The Hartree–Fock weight in 2-methylfuran, from energy moments

2-Methylfuran, C₅H₆O, has the SMILES Cc1ccco1, whose order numbers its heavy atoms. Its heavy atoms are held planar, with these (x, y, z) in Å and their images under x → −x: C1 (0, −0.20, 1.91), C2 (0, −0.05, 0.43), C3 (0, 1.03, −0.42), C4 (0, 0.50, −1.75), C5 (0, −0.85, −1.63), O6 (0, −1.21, −0.31), H on C1 (0.88, −0.74, 2.26), H on C1 (0, 0.79, 2.38). The other hydrogens lie on the outer bisectors, with C–H = 1.09 Å. π means odd in x. Ĥ is the Coulomb Hamiltonian of 8 π electrons (36 more are frozen) in 7 orbitals: π₁² π₂² π₃² π₄² of Hartree–Fock (RHF) in cc-pVDZ, and the 3 virtual π combinations closest to the STO-3G space. Its rounded integrals define a finite-basis problem, not the continuum one. Energies are in mEh, with totals counted from E(RHF) = −267.685 Eh. The Fock levels are π₁ −634 (48% on O6), π₂ −560 (42% on C1), π₃ −389 (36% on C4), π₄ −303, π₅ 252 (33% on C2), π₆ 360 (37% on C4) and π₇ 656. Percentages are uncertified weights of orbitals on atoms and, below, of vectors in excitations i → a of the RHF determinant (only the largest are listed).

ψ is the lowest of 490 ¹A′ states (in Cs), with energy E₀. Bound w = |⟨Φ|ψ⟩|², for the RHF determinant Φ, from its Lanczos coefficients a_k (diagonal) and b_k, which encode its energy moments, and a sharp floor under the second level. Bounds are rounded outwards. Widths are taken from the printed bounds; other table entries, intermediate steps and diagnostics use unrounded values.

As exceptions, (V/D)², the share of the variance and the share of the slack come from the printed numbers.

The second ¹A′ level (40% π₃ → π₅), rounded down, is β = 265. A verified Cholesky factorization of Ĥ − β plus a rank-one term proves that only ψ lies below it (this step needs the whole matrix, and is not timed below). So w is Φ's whole weight below 265. These are the heaviest excitations in ψ, each with the norm V and mean energy D of its part of ĤΦ, and the first-order weight (V/D)² (all uncertified):
excitation | coupling V | energy D | (V/D)² | weight in ψ
π₃ π₄ → π₅ π₆ | 98 | 859 | 0.013 | 0.019
π₄² → π₅² | 76 | 605 | 0.016 | 0.017
π₃² → π₆² | 64 | 950 | 0.0045 | 0.0052
π₄² → π₆² | 71 | 865 | 0.0067 | 0.0046
π₁ π₄ → π₅ π₆ | 59 | 1119 | 0.0028 | 0.0045

Their V² make up 52% of the variance, b₁² = 232.62². With a₁ = 0, Cantelli's inequality gives w ≥ 265²/(265² + 232.62²) ≈ 0.564. Next, a₂ = 1077.46, so the Ritz values are 538.73 ∓ √(538.73² + 232.62²) = −48.08 and 1125.54. As E₀ is below the first, averaging (Ĥ − 1125.54)² in Φ gives w ≤ (232.62² + 1125.54²)/1173.62² ≈ 0.960 (Gauss). For the other side, the pivots of the Lanczos matrix minus β start from d₁ = −265, with d₂ = 1077.46 − 265 + 232.62²/265 = 1016.7. Closing the chain with a* = β + b₂²/d₂ = 265 + 502.76²/1016.7 = 513.6 makes β an eigenvalue, with the levels −74.9, 265 and 1400.9 (Gauss–Radau) and the lowest eigenvector (1, −0.3218, 0.2749). No spectrum with these moments has less weight below β (Chebyshev–Markov–Stieltjes), so w ≥ 1/(1 + 0.3218² + 0.2749²) ≈ 0.848.

Repeating this for 8 steps (1 ms to find a_k and b_k), the lowest levels also enclose E₀ (Lehmann, Ritz). The last column uses the uncertified w = 0.93376:
k | a_k | b_k | d_k | a* | E₀ ≥ | E₀ ≤ | w ≥ | w ≤ | width/(1 − w)
1 | 0 | 233 | −265 | 61 | −204.2 | 0 | 0.564 | 1 | 6.6
2 | 1077 | 503 | 1017 | 514 | −74.9 | −48.0 | 0.848 | 0.960 | 1.7
3 | 1556 | 698 | 1043 | 733 | −61.1 | −55.4 | 0.909 | 0.942 | 0.50
4 | 2127 | 852 | 1394 | 786 | −58.1 | −56.8 | 0.9276 | 0.9362 | 0.13
5 | 2319 | 1213 | 1533 | 1225 | −57.47 | −57.08 | 0.9316 | 0.9348 | 0.048
6 | 2641 | 977 | 1416 | 939 | −57.291 | −57.191 | 0.93312 | 0.93408 | 0.014
7 | 2457 | 1052 | 1518 | 994 | −57.244 | −57.216 | 0.93358 | 0.93388 | 0.0045
8 | 2010 | 864 | 1015 | 1001 | −57.2328 | −57.2250 | 0.933701 | 0.933798 | 0.0015

At k = 3, 75% of the slack is in the lower bound, whose spectrum puts 0.051 at 265. The true second level has 2.3×10⁻⁵, and the heaviest excited levels have 0.0099 at 558 (56% π₂ → π₅), 0.0058 at 589 (22% π₂ → π₆) and 0.016 at 728 (32% π₃ π₄ → π₅ π₆), uncertified. Lowering β to 104 or 7 would leave w ≥ 0.843 or 0.568. Knowing E₀ = −57.23 would give Eckart's w ≥ 265/322.23 ≈ 0.822, and Gordon's w ≤ 1/(1 + (57.23/232.62)²) ≈ 0.943, and then [0.917, 0.936] at k = 2, [0.9306, 0.9342] at k = 3 and [0.93310, 0.93390] at k = 4.

Varying C1–C2 (moving its two sides rigidly), with new orbitals each time:
C1–C2 | b₁ | a₂ | b₂ | β | w ≥ (Cantelli) | w at k = 2 | w later | heaviest excitation
1.30 Å | 232 | 1095 | 520 | 264 | 0.563 | [0.845, 0.961] | [0.9317, 0.9352] at k = 5 | 1.9% π₃ π₄ → π₅ π₆
1.49 Å | 233 | 1077 | 503 | 265 | 0.564 | [0.848, 0.960] | [0.9316, 0.9348] at k = 5 | 1.9% π₃ π₄ → π₅ π₆
1.60 Å | 233 | 1071 | 497 | 266 | 0.566 | [0.849, 0.959] | [0.9315, 0.9346] at k = 5 | 1.9% π₃ π₄ → π₅ π₆
1.80 Å | 233 | 1064 | 490 | 266 | 0.566 | [0.849, 0.959] | [0.9313, 0.9343] at k = 5 | 1.9% π₃ π₄ → π₅ π₆